Closed-walk bounds for the Γ-matrix Kitaev model on a five-coordinated hexagonal net, K = (3, 1, 1)

Spins 3/2, each with five anticommuting Hermitian matrices Γ that square to 1, sit on an infinite five-coordinated hexagonal net. Its 3D cell has six sites (A1 to A6), and A3(0,−1,1) is A3 shifted by (0,−1,1) cells. Each cell's 15 bonds form three symmetry classes:
class 1, K₁ = 3: A1–A3(0,−1,1), A1–A6(1,0,−1), A2–A3, A2–A4(1,0,1), A4–A5(0,1,1), A5–A6 (making chains)
class 2, K₂ = 1: A1–A2, A1–A5, A2–A5(0,0,1), A3–A4, A3–A6(0,0,−1), A4–A6 (making chains)
class 3, K₃ = 1: A1–A4(0,−1,0), A2–A6(1,0,0), A3–A5 (making dimers)
A site uses a different Γ for each of its bonds in H = Σ K ΓᵢΓⱼ. Bound the ground-state energy per site, e, without assuming a flux sector.

Bounds are rounded outwards (lower ones down, upper ones up). Gaps come from the printed bounds.

Kitaev's mapping turns H into free Majorana fermions with conserved bond signs uᵢⱼ = −uⱼᵢ = ±1. For the best signs, e = −⟨|ε|⟩/2, averaged over the eigenvalues ε of Mᵢⱼ = iKuᵢⱼ. Row sums show |ε| ≤ 9. The moments μₙ = ⟨εⁿ⟩ count closed walks, and odd loops cancel against their reverses. Let w₁, w₂, w₃, w₄, w₅, w₆ be the mean product of iu around these loops, from −1 (π flux) to 1:
w₁: A1–A2–A3–A5, six squares a cell
w₂: A1–A5–A6–A3(0,0,1)–A5(0,0,1)–A4(0,−1,0), six hexagons a cell
w₃: A1–A5–A3–A2–A5(0,0,1)–A4(0,−1,0), six hexagons a cell
w₄: A1–A2–A3–A4–A6–A5, three hexagons a cell
w₅: A2–A3–A5–A6–A3(0,0,1)–A5(0,0,1), three hexagons a cell
w₆: A1–A2–A5(0,0,1)–A3(0,0,1)–A6–A5, six hexagons a cell
With ΣK² = 21 at A1,
  μ₂ = 21
  μ₄ = 717 + 24w₁
  μ₆ = 28437 + 2592w₁ + 108w₂ + 108w₃ + 54w₄ + 54w₅ + 36w₆
  μ₈ = 1219557 + 201600w₁ + 14976w₂ + 15120w₃ + 7560w₄ + 7488w₅ + 5376w₆ + 15824v
where −1 ≤ v ≤ 1 averages the 204 further loops a cell that 8 steps can trace.

Cauchy–Schwarz gives e ≥ −√μ₂/2 ≥ −2.2913. An even polynomial that touches t = |ε| from above at 3 and 6 uses more:
  32076 + 6075t² − 108t⁴ + t⁶ − 26244t = (t − 3)²(t − 6)²(99 + 18t + t²) ≥ 0.
Averaging gives 26244⟨|ε|⟩ ≤ 110652 + 108w₂ + 108w₃ + 54w₄ + 54w₅ + 36w₆, which is at most 111012, at w₂ = 1, w₃ = 1, w₄ = 1, w₅ = 1 and w₆ = 1. So e ≥ −9251/4374 > −2.1150.

For a trial sector, take u = 1 along each bond as listed, but −1 on A5–A6, A2–A5(0,0,1), A1(0,0,1)–A3(0,−1,2), A2(0,0,1)–A4(1,0,2), A5(0,0,1)–A6(0,0,1), A2(0,0,1)–A5(0,0,2) and A3(0,0,1)–A6, repeated by (1,0,0), (0,1,0) and (0,0,2). Then w₁ = −1, w₂ = 0, w₃ = 1, w₄ = 1, w₅ = 0 and w₆ = 0, and this sector has μ₄ = 693 and μ₆ = 26007. Hölder's inequality gives e ≤ −√(μ₂³/μ₄)/2 ≤ −1.8278, and polynomials under |ε| of degree 8 and 32 give −1.9646 and −2.0457. An uncertified band sum is −2.0522.

Any even polynomial above |ε| on [0, 9] bounds e from below once every loop is given its worst flux. A linear program picks one of each degree, and Sturm's theorem checks it. The last two columns describe the uncertified optimum, and like the gap they use the loop relations.
degree | loop types | e ≥ | with loop relations | relative gap to −2.0457 | touches at t | w₁, w₂, w₃, w₄
2 | 0 | −2.2913 | −2.2913 | 12% | 4.6 | –
4 | 1 | −2.2098 | −2.2098 | 8.0% | 4.1, 9.0 | −1
6 | 6 | −2.1115 | −2.1100 | 3.1% | 2.7, 6.3 | −0.89, 1, 1, 1
8 | 41 | −2.1032 | −2.0977 | 2.5% | 2.4, 6.0, 9.0 | −1, 1, 1, 1
10 | 322 | −2.0918 | −2.0783 | 1.6% | 2.0, 5.3, 6.9 | −0.77, 0.29, 1, 1
Loops of types 1 and 2 merge into one of type 6, whose sign is their product. That relation requires −w₁ + w₂ + w₆ ≤ 1. Without the relations, the optimum at degree 6 has w₁ = −1, w₂ = 1 and w₆ = 1, which makes the left side 3.

The best lower bound is the table's entry for degree 10 with loop relations, from a separate polynomial that isn't printed. So −2.0783 ≤ e ≤ −2.0457. The 0.0326 between the bounds is too wide for this energy argument to fix the sign of w₁, w₂ or w₃. Only w₁, w₂ and w₃ were tested in this way.